Closed-form bounds for a C₂₂H₁₆ hydrocarbon with four hexagons in the Hubbard model

The molecule is C₂₂H₁₆, with the SMILES C=Cc1ccc2ccc3ccccc3c2c1-c1ccccc1. Its 22 carbons, numbered in that order, have one π orbital each, and the 25 bonds are 1–2–…–22, 3–16, 6–15, 9–14 and 17–22. The Hamiltonian is H = −t Σ hᵢⱼ + U Σ nᵢ↑nᵢ↓, where hᵢⱼ = Σσ (c†ᵢσ cⱼσ + h.c.) hops along a bond. Here t = 1 and U = 4, so energies are in units of t.

We bracket E₀, the lowest energy of this finite lattice model with 22 π electrons, from the bond graph and its spectrum. Working figures are rounded, while bounds come from interval arithmetic.

Bounds are rounded outwards (lower ones down, upper ones up), and working figures to the nearest. Gaps and percentages come from the printed bounds.

The graph is bipartite, with the 11 atoms 1, 3, 5, 7, 9, 11, 13, 15, 17, 19 and 21 on one sublattice and 11 on the other, so by Lieb's theorem the ground state has spin 0. Its adjacency matrix A has no zero eigenvalues, and the eigenvalues are ±x, where y = x² solves y¹¹ − 25y¹⁰ + 265y⁹ − … − 100 = 0. So x = 2.5197, 2.1726, 1.9517, 1.6673, 1.4142, 1.2948, 1.1210, 1, 0.8497, 0.6807 and 0.4728. Dropping the repulsion gives E₀ ≥ −2Σx ≥ −30.290.

At half filling the repulsion equals 2Σ(nᵢ − 1)². Give each atom all of its repulsion and half of each hop. Its d neighbours act as one orbital with hopping √d/2, so that star's lowest energy is 1 − √(1 + d). With one of degree 1, 14 of degree 2 and seven of degree 3, E₀ ≥ −0.4143 − 14×0.7321 − 7×1.0000 = −17.6637.

Langer and Mattis's bound splits H − 22 by spin, into two copies of Tσ + Σsᵢ(nᵢσ − ½), where Tσ is one spin's hopping and sᵢ = 2nᵢ,−σ − 1 = ±1 is conserved. With s the diagonal matrix of those signs, each is at least −½tr√(A² + 1 − (As + sA)). Changing sign on one sublattice reverses only the last term, so by concavity it can be dropped:
E₀ ≥ 22 − tr√(A² + 1) ≈ 22 − 2(2.7109 + 2.3917 + 2.1930 + 1.9442 + 1.7320 + 1.6360 + 1.5022 + 1.4142 + 1.3122 + 1.2097 + 1.1061) = −16.3044, and the certified bound is E₀ ≥ −16.305.

Counting closed walks avoids the eigenvalues. From tr A² = 50, Jensen's inequality gives E₀ ≥ 22 − 22√(25/11 + 1) ≥ −17.800. The graph has 25 bonds, 35 two-bond paths, 51 three-bond paths, seven three-armed stars and four 6-cycles, so tr A⁴ = 2×25 + 4×35 = 190 and tr A⁶ = 2×25 + 12×35 + 6×51 + 12×7 + 12×4 = 908. The Gauss rule with these moments of y = x² has nodes at the roots of 140y² − 873y + 775, 1.07205 and 5.16366, with weights 15.54414 and 6.45586. It can only overestimate √(y + 1), whose fourth derivative is negative, so E₀ ≥ −16.403, which recovers 93% of the 1.495 that Jensen lost.

For upper bounds, let the two spins fill the negative levels of −A with opposite staggered potentials ±Δ. At Δ = 1.5, with ω = √(x² + Δ²), each eigenvalue ±x contributes −x²/ω to the hopping energy and Δ/ω to the total staggered moment.

x | eigenvalues | ω | x²/ω | Δ/ω
2.5197 | 2 | 2.9324 | 2.1651 | 0.5115
2.1726 | 2 | 2.6401 | 1.7879 | 0.5682
1.9517 | 2 | 2.4615 | 1.5475 | 0.6094
1.6673 | 2 | 2.2427 | 1.2395 | 0.6688
1.4142 | 2 | 2.0615 | 0.9701 | 0.7276
1.2948 | 2 | 1.9815 | 0.8461 | 0.7570
1.1210 | 2 | 1.8726 | 0.6711 | 0.8010
1.0000 | 2 | 1.8028 | 0.5547 | 0.8320
0.8497 | 2 | 1.7239 | 0.4188 | 0.8701
0.6807 | 2 | 1.6472 | 0.2813 | 0.9106
0.4728 | 2 | 1.5727 | 0.1421 | 0.9538

The hopping energy is −21.2484, and the moment per atom is m = 0.74636. Each atom's double occupancy is (1 − mᵢ²)/4, and uneven moments only lower the total, so this spin-density wave's repulsion is at most 22(1 − m²) ≈ 9.7448, and E₀ ≤ −11.503. A self-consistent unrestricted determinant reaches −11.544, with |n↑ − n↓| = 0.87 (1), 0.77 (2, 4, 5, 7, 8, 10), 0.76 (11, 12, 13, 18, 19, 20, 21, 22), 0.69 (16), 0.68 (3, 14, 15, 17) and 0.67 (6, 9) on the atoms in brackets.

A product of singlets puts the six-electron ground state on the hexagons {3, 4, 5, 6, 15, 16}, {9, 10, 11, 12, 13, 14} and {17, 18, 19, 20, 21, 22} (at most −3.6687 each) and the two-electron one on 1–2 and 7–8 (2 − √8 = −0.8284 each). The other five bonds average to zero, so E₀ ≤ −12.662.

With the product of singlets, −16.305 ≤ E₀ ≤ −12.662, a gap of 29% of that state's binding energy from separate atoms. Redoing the closed-form constructions at other U, with Δ retuned (to 0, the free determinant, for U ≤ 2), gives:

U | E₀ ≥ | ≤ spin-density wave | ≤ product of singlets | gap to the best of these
0.5 | −27.696 | −27.539 | −25.356 | 0.57%
1 | −25.405 | −24.789 | −22.926 | 2.5%
2 | −21.612 | −19.289 | −18.700 | 12%
8 | −10.540 | −6.108 | −7.088 | 49%
16 | −5.926 | −3.106 | −3.673 | 61%